Bounds on the spin states of a dimer of edge-sharing t₂g ions with six electrons

The cluster has six orbitals and six electrons, with model parameters in eV:
- ions A and B: orbitals xz, yz and xy at ε = 0; U = 1.5, J = 0.3
Each atom has Σ εᵢnᵢ + U Σ nᵢ↑nᵢ↓, plus Kanamori's (U − 5J/2)nᵢnⱼ − 2J Sᵢ·Sⱼ + J(c†ᵢ↑c†ᵢ↓cⱼ↓cⱼ↑ + h.c.) for each pair of its orbitals. The hopping −t Σσ (c†ᵢσ cⱼσ + h.c.) has t = 0.8 for A(xy)–B(xy); t = −0.2 for A(xz)–B(yz) and A(yz)–B(xz).

E(S) is this finite model's lowest energy with total spin S, measured from 3.6 eV, the rounded minimum without hopping. Which spin is lowest, and how much of the Hilbert space does a proof need?

Bounds are rounded outwards (lower ones down, upper ones up, after a tiny safety margin that can shift even round values). Unless stated otherwise, differences and percentages come from the printed numbers.

Write n(s) for an atom with n electrons and spin s. The atomic multiplets used below are
- A and B: 0(0) at 0; 1(1/2) at 0; 2(1) at 0.6; 2(0) at 1.2 and 2.1; 3(3/2) at 1.8; 3(1/2) at 2.7 and 3.3; 4(1) at 5.1; 4(0) at 5.7 and 6.6; 5(1/2) at 9; 6(0) at 13.5

Sort the states of spin S into classes by the multiplet on each atom, merging classes that differ by a symmetry of the bond pattern. If a state's parts have lengths xₖ, then ⟨H⟩ ≥ Σ fₖxₖ² − 2Σ τₖₗxₖxₗ, where fₖ is class k's atomic energy and τₖₗ, for l < k, is the norm of the hopping between two classes. So this comparison matrix's lowest eigenvalue bounds E(S) from below. H also conserves the parity of the electron count in each of {A(xz), B(yz)}, {A(yz), B(xz)} and {A(xy), B(xy)}, so each parity sector can have its own matrix, and E(S) is at least the least of their bounds. Numerically a lowest state lies in (even, even, even) for S = 0 and 3. There the matrix has 11 classes for S = 0 and one class for S = 3.

class | A B | f | τ to earlier rows, S = 0 | τ to earlier rows, S = 3 | x² at the bound, S = 0 | true weight
1 | 3(3/2) 3(3/2) | 0 | – | – | 0.420 | 0.693
2 | 3(1/2) 3(1/2) | 1.8 | – | no such state | 0.097 | 0.045
3 | 4(1) 2(1) | 2.1 | 1.39 to 1, 1.02 to 2 | no such state | 0.297 | 0.247
4 | 3(1/2) 3(1/2) | 2.4 | 1.04 to 3 | no such state | 0.071 | <10⁻⁵
5 | 3(1/2) 3(1/2) | 3 | 0.771 to 3 | no such state | 0.031 | 0.006
6 | 4(0) 2(0) | 3.3 | 1.64 to 2, 1.00 to 4, 0.591 to 5 | no such state | 0.049 | 0.004
7 | 4(0) 2(0) | 5.7 + 2.1 − 3.6 = 4.2 | 0.938 to 4, 0.766 to 5 | no such state | 0.007 | <10⁻⁵
8 | 4(0) 2(0) | 6.6 + 1.2 − 3.6 = 4.2 | 0.938 to 4, 0.766 to 5 | no such state | 0.007 | <10⁻⁵
9 | 4(0) 2(0) | 5.1 | 1.13 to 5 | no such state | 0.002 | 0.0001
10 | 5(1/2) 1(1/2) | 5.4 | 1.09 to 3, 0.836 to 6, 0.542 to 7, 0.542 to 8, 0.400 to 9 | no such state | 0.019 | 0.005
11 | 6(0) 0(0) | 9.9 | 1.20 to 10 | no such state | 0.0002 | 0.00002

With their entries unrounded, the matrices' lowest eigenvalues are at least −1.165 and −0.001. Next, keep all states below a cut in f. Alone they give an upper bound. Keeping their coupling to the rest, whose own block is replaced by floors from its comparison matrix, gives a lower bound. For S = 0 the cuts keep 1, 74 and 173 of 175 states. The last row is a verified diagonalization, and the others took 0.4 s in all.

method | E(0) | E(1) | E(2) | E(3)
classes by charge alone | ≥ −1.308 | ≥ −1.072 | ≥ −0.864 | ≥ −0.001
classes by multiplet | ≥ −1.165 | ≥ −1.291 | ≥ −0.734 | ≥ −0.001
classes by multiplet and parity | ≥ −1.165 | ≥ −1.076 | ≥ −0.617 | ≥ −0.001
cut at 1 eV | [−1.165, 0.001] | [−1.076, 0.001] | [−0.577, 0.001] | [−0.001, 0.001]
cut at 3 eV | [−0.865, −0.775] | [−0.743, −0.716] | [−0.577, −0.576] | [−0.001, 0.001]
cut at 6 eV | [−0.824, −0.823] | [−0.743, −0.742] | [−0.577, −0.576] | [−0.001, 0.001]
all states | [−0.8240, −0.8239] | [−0.7421, −0.7420] | [−0.5768, −0.5767] | [−0.0001, 0.0001]

For S = 0 the multiplet bound in the sector shown misses the last row's upper end by 0.3411 eV, or 41% of |E(0)|, which measures the gain from hopping. Making the true state's couplings between classes all negative accounts for <0.1% of the unrounded slack; that part is interference around loops of classes. Finer classes needn't help: for S = 1, splitting the charge classes by multiplet lowers the bound. The ground state is a singlet, and the triplet is 81.8 to 82.0 meV higher. Given its upper bound, the rows down to the cut at 3 eV already exclude the other spins shown. Successive intervals from S = 0 are in the ratio 1 : 2.02 : 7.04, where a Heisenberg coupling gives 1 : 2 : 3 and pure double exchange gives equal ones.

With every hopping scaled, the bound by multiplet and parity and a numerical eigenvector give these brackets.

factor | E(0) | E(1) | E(2) | E(3) | width/|E(0)|
0.25 | [−0.0582, −0.0568] | [−0.0490, −0.0478] | [−0.02983, −0.02943] | [−0.00001, 0.00001] | 2.5%
0.5 | [−0.246, −0.223] | [−0.215, −0.192] | [−0.1329, −0.1271] | [−0.00001, 0.00001] | 10%
1.5 | [−2.626, −1.659] | [−2.353, −1.502] | [−1.321, −1.246] | [−0.00001, 0.00001] | 58%
2 | [−4.247, −2.626] | [−3.728, −2.358] | [−2.091, −1.988] | [−0.00001, 0.00001] | 62%